Boundary terms in a cluster bound for the attractive Hubbard model on the chain of linked pentagons at n = 1/2

Spin-½ electrons move on an infinite one-dimensional lattice with sites A, B, C, D and E in each cell. Each cell's bonds, with the far end's cell offset in brackets, are of four types:
  α (in pentagons): A–B, C–D
  β (in pentagons): A–E, D–E
  γ (in pentagons): B–C
  δ (links): D–A(1)
Coordination numbers are 3 for A and D, and 2 for B, C and E.

  H = −Σ_bonds t T_ij + Σ_sites U d_i,

with T_ij = Σ_σ (c†_iσ c_jσ + h.c.), n_i = n_i↑ + n_i↓ and d_i = n_i↑ n_i↓. Here t = 1 and U = −1. There are n = 1/2 electrons per site, or 5/2 per cell, and e is the ground-state energy per site.

Take the cluster B0 C0 D0 E0 A1, with sites numbered 1 to 5 in that order. Sites are named by position, so B1 is site B of cell 1. Which equalities between the means of equivalent operators raise its lower bound on e most, once the weights of H's own terms are optimized?

Bounds are rounded outwards (lower ones down, upper ones up). Gaps and percentages come from the printed numbers.

Averaging a ground state over the lattice's symmetries keeps its energy and gives equivalent terms equal means. The equivalent sites are A ~ D and B ~ C. So if a cluster operator h has the same total coefficient, for each type of term, as one cell of H − μ Σ n_i, then 5e − 2.5μ = ⟨h⟩, which is at least the lowest level λ of h over all sectors of particle number and Sᶻ. Each bound has its own best μ, and a cluster's means refer to a mixture of the lowest states of h with the right density. The cluster has the bonds α 23, β 34, γ 12, δ 35. Equal weights give
  h = −2(T_23 + T_34) − (T_12 + T_35) − (d_1 + d_2 + d_3 + d_4 + d_5) − μ[(n_1 + n_2 + n_3 + n_4 + n_5)],
and e ≥ −1.4081 at μ ≈ −1.05. The largest sector has 100 states. Some of the means that should agree are (uncertified)
  d_3 0.268, d_5 0.004;
  d_1 0.083, d_2 0.124;
  n_3 1.004, n_5 0.099;
  n_1 0.291, n_2 0.609.
The optimized weights, at μ = −1.61, round to
  h = −2 T_23 − 2 T_34 − T_12 − T_35 − 2.01 d_3 + 0.01 d_5 + 0.08 d_1 − 2.08 d_2 − d_4 + 3.24 n_3 − 0.02 n_5 + 0.41 n_1 + 2.81 n_2 + 1.61 n_4.
With 0, 1, 2, … electrons the lowest levels are about 0.00, −0.89, −2.067, −2.072, −2.076, −1.63, −1.30, 0.71, 2.27, 7.10, 11.10. The proved minimum gives e ≥ [−2.0758 − 1.61 × 2.5]/5 ≥ −1.2202. A separate certificate, not shown, has less rounded coefficients, and its own minimum over all particle numbers gives −1.2189.

Upper bounds come from trial states. Uncorrelated sites, filled at random so as to minimize just the on-site terms, have energy −0.25. A Hartree–Fock state with no appreciable local spins and about equal densities on equivalent sites gives e ≤ −1.0655. Matrix-product states of bond dimension 16, 40 and 100 give e ≤ −1.0687, −1.0733 and −1.0742. A gap is the distance from a lower bound to −1.0742, relative to the energy −0.25 + 1.0742 = 0.8242 gained over the uncorrelated sites.

If operators F and G are equivalent in the lattice, a multiple of F − G may be added to h, and the best one forces ⟨F⟩ = ⟨G⟩. We write P_ij = c†_i↑ c†_i↓ c_j↓ c_j↑ + h.c., X_ij = Σ_σ (c†_iσ c_jσ + h.c.) n_i,−σ, Y_ij = Σ_σ (c†_iσ c_jσ + h.c.)(n_i,−σ − n_j,−σ)² and R_kij = c†_k↑ c†_k↓ (c_i↓ c_j↑ + c_j↓ c_i↑) + h.c. For the five types of operator whose means disagree most, among simple ones on up to three orbitals, imposing just the most violated relation gives
  T_24 − T_14, with mean 0.268: e ≥ −1.1967;
  n_1 T_24 − n_2 T_14, with mean 0.152: e ≥ −1.2074;
  Y_24 − Y_14, with mean 0.129: e ≥ −1.2128;
  R_214 − R_124, with mean 0.066: e ≥ −1.2164;
  P_24 − P_14, with mean 0.059: e ≥ −1.2110.
Each step below makes such trials and keeps the best, reoptimizing all coefficients. An arrow is a translation, and ~ another symmetry.
step | F | G | their sites | ⟨F⟩, ⟨G⟩ before | both after | lower bound | its rise as a share of the starting gap
1 | T_24 | T_14 | C0 E0 ~ B0 E0 | 0.708, 0.440 | 0.708 | −1.1967 | 15%
2 | X_41 | X_42 | E0 B0 ~ E0 C0 | 0.189, 0.154 | 0.173 | −1.1953 | 1.0%
3 | X_35 | X_53 | D0 A1 ~ A1 D0 | 0.365, 0.349 | 0.361 | −1.1951 | 0.1%

Optimizing the weights of H's terms imposes 4 relations and gives −1.2189. Whole families, with S_i the spin at i and S_ij = ½ c†_i σ c_j + h.c. (σ being the Pauli matrices), add to that:
family | more relations | lower bound | share of that gap closed
+ T_ij | 1 | −1.1967 | 15%
+ n_k T_ij | 1 | −1.2074 | 7.9%
+ P_ij | 1 | −1.2110 | 5.5%
+ Y_ij | 1 | −1.2128 | 4.2%
+ d_k T_ij | 1 | −1.2136 | 3.7%
+ X_ij | 4 | −1.2145 | 3.0%
+ n_i n_j | 1 | −1.2156 | 2.3%
+ n_i d_j | 4 | −1.2161 | 1.9%
+ R_kij | 1 | −1.2164 | 1.7%
+ S_i·S_j | 1 | −1.2166 | 1.6%
+ n_k S_i·S_j | 1 | −1.2169 | 1.4%
+ S_k·S_ij | 1 | −1.2173 | 1.1%
+ d_i d_j | 1 | −1.2185 | 0.3%
+ d_k S_i·S_j | 1 | −1.2188 | 0.1%
+ the families on up to two orbitals together | 14 | −1.1951 | 16%
+ the families on up to three orbitals together | 20 | −1.1951 | 16%
The first eight families' largest mismatches at the optimized weights are T_24 0.708 against T_14 0.440; n_1 T_24 0.194 against n_2 T_14 0.042; P_24 0.092 against P_14 0.033; Y_24 0.291 against Y_14 0.162; d_1 T_24 0.019 against d_2 T_14 −0.009; X_24 0.144 against X_14 0.087; n_1 n_4 0.122 against n_2 n_4 0.071; n_4 d_1 0.015 against n_4 d_2 0.003.
The last row took 0.1 s from a warm start, and the three chosen relations reach 100% of its gain over their starting point.

The gap 0.1209 of the best bound splits among the terms of H by the difference of their uncertified means:
term | coefficient per site | mean in the bound | in the best trial state | part of the gap
d_i on A and D | −0.4 | 0.150 | 0.151 | −0.0004
d_i on B and C | −0.4 | 0.037 | 0.050 | −0.005
d_i on E | −0.2 | 0.067 | 0.041 | 0.005
T_ij on α bonds | −0.4 | 0.931 | 0.909 | 0.009
T_ij on β bonds | −0.4 | 1.056 | 0.751 | 0.122
T_ij on γ bonds | −0.2 | 0.573 | 0.576 | −0.001
T_ij on δ bonds | −0.2 | 0.988 | 1.031 | −0.009

Result: −1.1951 ≤ e ≤ −1.0742, a gap of 15%. The lower bound comes from step 3, by a separate certificate that is not shown. The best mean-field energy found, −1.0655, is too high by 0.0087 to 0.1296.